Density-matrix bounds for HBNH⁺ as the B–N bond stretches, (7e, 8o)

The model geometry is linear, with these bond lengths in Å: B–N 1.31; B–H1 1.19; N–H2 1.02. From there B–N is set to r = 1.1, 1.31, 1.6, 1.9, 2.2, 2.6 and 3.3 Å, the pieces moving rigidly. At each point H is the Coulomb Hamiltonian of 7 electrons in the 8 natural orbitals of a ²B₂ CASSCF/cc-pVDZ solution, with 3 inner orbitals (3 a₁) kept full. This finite model is defined by its integrals in double precision, and its lower bounds say nothing about the continuum.

Orbitals at 1.31 Å (C2v labels; main atomic weights):
1 (a₁): σ(B–N); N 2p 34%, B 2s 32%, N 2s 20%
2 (a₁): σ(B–N, B–H1); B 2p 43%, H1 1s 33%
3 (b₁): π(B–N); N 2p 76%, B 2p 23%
4 (b₂): π(B–N); N 2p 83%, B 2p 16%
5 (b₁): π*(B–N); B 2p 65%, N 2p 22%, non-valence 13%
6 (a₁): σ*(B–N, B–H1); B 2s 54%, H1 1s 26%
7 (b₂): π*(B–N); B 2p 69%, N 2p 15%, non-valence 16%
8 (a₁): σ*(B–N, B–H1); B 2p 46%, H1 1s 30%

E(r) is H's lowest doublet eigenvalue, in millihartree (mEh) from −79.951 hartree. The correlation energy will mean its depth below Φ, the high-spin determinant of these orbitals with most weight in that state. How do the lower bounds hold up along this path, and what do they prove about its shape?

Energy bounds are rounded outwards (lower ones down, upper ones up). The gaps and percentages that follow come from the printed numbers.

⟨H⟩ is linear in the one- and two-electron density matrices (the moments), so its minimum under conditions that every state obeys is a lower bound, here certified in interval arithmetic. The minimizing moments are called the optimum. With annihilators a, occupations n = a†a and their total N, ⟨B†B⟩ ≥ 0 for any linear combination B of monomials aa (D), a†a† (Q) or a†a (G). For aaa (T1) or a†aa (T2), the three-electron terms cancel in ⟨B†B + BB†⟩ ≥ 0. With S_z = S = 1/2, the sum rules are ⟨X(N↑ − 4)⟩ = ⟨X(N↓ − 3)⟩ = ⟨XS₊⟩ = 0 for X = 1 or a†a.

Full CI gives the trial state Ψ (²B₂), which is numerically exact, so the gaps below are the lower bounds' own slack.
r | natural occupations | weight of Φ | correlation energy | E ≤
1.1 Å | 1.99 1.98 1.97 0.99 0.03 0.02 0.01 0.01 | 0.96 | 71.2 | 4.968
1.31 Å | 1.98 1.98 1.96 0.99 0.04 0.02 0.01 0.01 | 0.95 | 83.7 | −83.281
1.6 Å | 1.98 1.96 1.93 0.99 0.07 0.04 0.02 0.02 | 0.93 | 103 | −28.845
1.9 Å | 1.98 1.93 1.84 0.98 0.15 0.08 0.02 0.02 | 0.86 | 133 | 67.161
2.2 Å | 1.97 1.90 1.55 0.99 0.45 0.11 0.02 0.01 | 0.65 | 188 | 142.142
2.6 Å | 1.96 1.92 1.20 1.00 0.80 0.10 0.02 0.01 | 0.44 | 252 | 194.482
3.3 Å | 1.98 1.92 1.04 1.00 0.96 0.08 0.02 0.00 | 0.37 | 290 | 232.943
At 2.6 Å and 3.3 Å, Φ is a poor reference. It may lie well above the Hartree–Fock determinant, which would make the relative gaps there look smaller.

Lower bounds, with each gap as a share of the correlation energy:
r | DQ | DQG | DQG+T1 | DQG+T1+T2
1.1 Å | −404 (574%) | −9.91 (21%) | −1.66 (9.3%) | 4.762 (0.29%)
1.31 Å | −612 (632%) | −99.21 (19%) | −89.99 (8.0%) | −83.567 (0.34%)
1.6 Å | −781 (730%) | −46.87 (18%) | −36.41 (7.3%) | −29.427 (0.57%)
1.9 Å | −985 (791%) | 45.2 (17%) | 56.34 (8.1%) | 65.624 (1.2%)
2.2 Å | −1169 (697%) | 119.0 (12%) | 130.34 (6.3%) | 140.328 (0.96%)
2.6 Å | −1273 (582%) | 173.9 (8.2%) | 184.12 (4.1%) | 193.522 (0.38%)
3.3 Å | −1276 (520%) | 223.58 (3.2%) | 229.99 (1.0%) | 232.792 (0.052%)
mean seconds | 0.3 | 0.4 | 0.8 | 6.9

Next is the DQG optimum, uncertified. An eigenvalue is the least value of a condition's mean square over B with coefficients of norm 1 (– if above −10⁻⁵). At 1.1 Å, 1.31 Å, 1.6 Å and 1.9 Å another doublet is so close that the optimum may resemble a mixture of states.
r | DQG gap | largest difference from Ψ's occupations | T1 eigenvalue | T2 eigenvalue | gap closed by T1
1.1 Å | 14.878 | 0.43 | −0.011 | −0.016 | 55%
1.31 Å | 15.929 | 0.41 | −0.014 | −0.019 | 58%
1.6 Å | 18.025 | 0.34 | −0.020 | −0.025 | 58%
1.9 Å | 21.961 | 0.19 | −0.024 | −0.028 | 51%
2.2 Å | 23.142 | 0.066 | −0.019 | −0.024 | 49%
2.6 Å | 20.582 | 0.11 | −0.018 | −0.025 | 50%
3.3 Å | 9.363 | 0.057 | −0.015 | −0.022 | 68%

At 1.31 Å, Ψ has the leading weights |22210000⟩ 0.953, |22012000⟩ 0.011, |22101010⟩ 0.0081 (digits are occupations of that point's natural orbitals, in order). The DQG optimum violates T1, for example on orbitals 3, 4 [π(B–N)] and 5, 7 [π*(B–N)]. Take B₁ = a₇↑a₅↓a₄↓ and B₂ = a₄↓a₄↑a₃↓ (braces are anticommutators).
rounded mean of | Ψ | DQG
{B₁†, B₁} = n₄↓n₅↓n₇↑ + (1−n₄↓)(1−n₅↓)(1−n₇↑) = 1 − n₄↓ − n₅↓ − n₇↑ + n₄↓n₅↓ + n₄↓n₇↑ + n₅↓n₇↑ | 0.970 | 0.567
{B₂†, B₂} = n₃↓n₄↑n₄↓ + (1−n₃↓)(1−n₄↑)(1−n₄↓) | 0.006 | −0.001
{B₁†, B₂} = [n₄↓ + (1−n₄↓)]a†₅↓a†₇↑a₄↑a₃↓ = a†₅↓a†₇↑a₄↑a₃↓ | −0.071 | −0.059
The last column's −0.001 for B₂ is already impossible, and the cross term makes it worse. For B = B₁ + 6B₂, ⟨B†B + BB†⟩ = 0.567 − 36×0.001 − 12×0.059 = −0.177, against 0.334 in Ψ. Alone, this 2×2 block gives E ≥ −99.05, closing 1.0% of the gap.

That optimum also violates T2, for example on orbitals 3, 4 [π(B–N)] and 5, 7 [π*(B–N)]. Take B₁ = a†₄↑a₅↓a₄↓ and B₂ = a†₇↑a₄↓a₃↓.
rounded mean of | Ψ | DQG
{B₁†, B₁} = (1−n₄↑)n₄↓n₅↓ + n₄↑(1−n₄↓)(1−n₅↓) = n₄↑ − n₄↑n₄↓ − n₄↑n₅↓ + n₄↓n₅↓ | 0.970 | 0.573
{B₂†, B₂} = n₃↓n₄↓(1−n₇↑) + (1−n₃↓)(1−n₄↓)n₇↑ | 0.006 | −0.001
{B₁†, B₂} = [n₄↓ + (1−n₄↓)]a†₅↓a†₇↑a₄↑a₃↓ = a†₅↓a†₇↑a₄↑a₃↓ | −0.071 | −0.059
The last column's −0.001 for B₂ is already impossible, and the cross term makes it worse. For B = B₁ + 6B₂, ⟨B†B + BB†⟩ = 0.573 − 36×0.001 − 12×0.059 = −0.171, against 0.334 in Ψ. Alone, this 2×2 block gives E ≥ −99.08, closing 0.8% of the gap.

At 2.2 Å, where the DQG gap is largest in mEh, Ψ has the leading weights |22210000⟩ 0.654, |22012000⟩ 0.131, |22111000⟩ 0.113. The DQG optimum violates T1, for example on orbitals 3 [π(B–N)] and 4 [N 2pπ]. For B = a₄↓a₄↑a₃↓, {B†, B} = n₃↓n₄↑n₄↓ + (1−n₃↓)(1−n₄↑)(1−n₄↓) = 1 − n₃↓ − n₄↑ − n₄↓ + n₃↓n₄↑ + n₃↓n₄↓ + n₄↑n₄↓ has the mean 0.003 in Ψ, but −0.008 in that optimum. Alone, this inequality gains next to nothing.

That optimum also violates T2, for example on orbitals 2 [σ(B–N)] and 3 [π(B–N)]. For B = a†₂↑a₃↓a₂↓, {B†, B} = (1−n₂↑)n₂↓n₃↓ + n₂↑(1−n₂↓)(1−n₃↓) = n₂↑ − n₂↑n₂↓ − n₂↑n₃↓ + n₂↓n₃↓ has the mean 0.006 in Ψ, but −0.010 in that optimum. Alone, this inequality gains next to nothing.

At 3.3 Å, Ψ has the leading weights |22210000⟩ 0.369, |22012000⟩ 0.331, |22111000⟩ 0.231. The DQG optimum violates T1, for example on orbitals 2 [σ(B–H1)] and 6 [σ*(B–H1)]. For B = a₆↓a₆↑a₂↑, {B†, B} = n₂↑n₆↑n₆↓ + (1−n₂↑)(1−n₆↑)(1−n₆↓) = 1 − n₂↑ − n₆↑ − n₆↓ + n₂↑n₆↑ + n₂↑n₆↓ + n₆↑n₆↓ has the mean 0.001 in Ψ, but −0.008 in that optimum. Alone, this inequality, the better of two tried, gives E ≥ 223.83, closing 2.7% of the gap.

One point's lower bound and another's upper bound enclose E(3.3 Å) − E(1.31 Å), which the trial energies put at 316.224.
conditions | at least | at most | width over that
DQG | 223.58 − (−83.281) = 306.861 | 232.943 − (−99.21) = 332.153 | 8.0%
DQG+T1 | 229.99 − (−83.281) = 313.271 | 232.943 − (−89.99) = 322.933 | 3.1%
DQG+T1+T2 | 232.792 − (−83.281) = 316.073 | 232.943 − (−83.567) = 316.51 | 0.14%
DQG proves that 1.31 Å is the lowest of these points in this orbital space, whereas DQ cannot rule out 1.1 Å, 1.6 Å, 1.9 Å, 2.2 Å, 2.6 Å or 3.3 Å.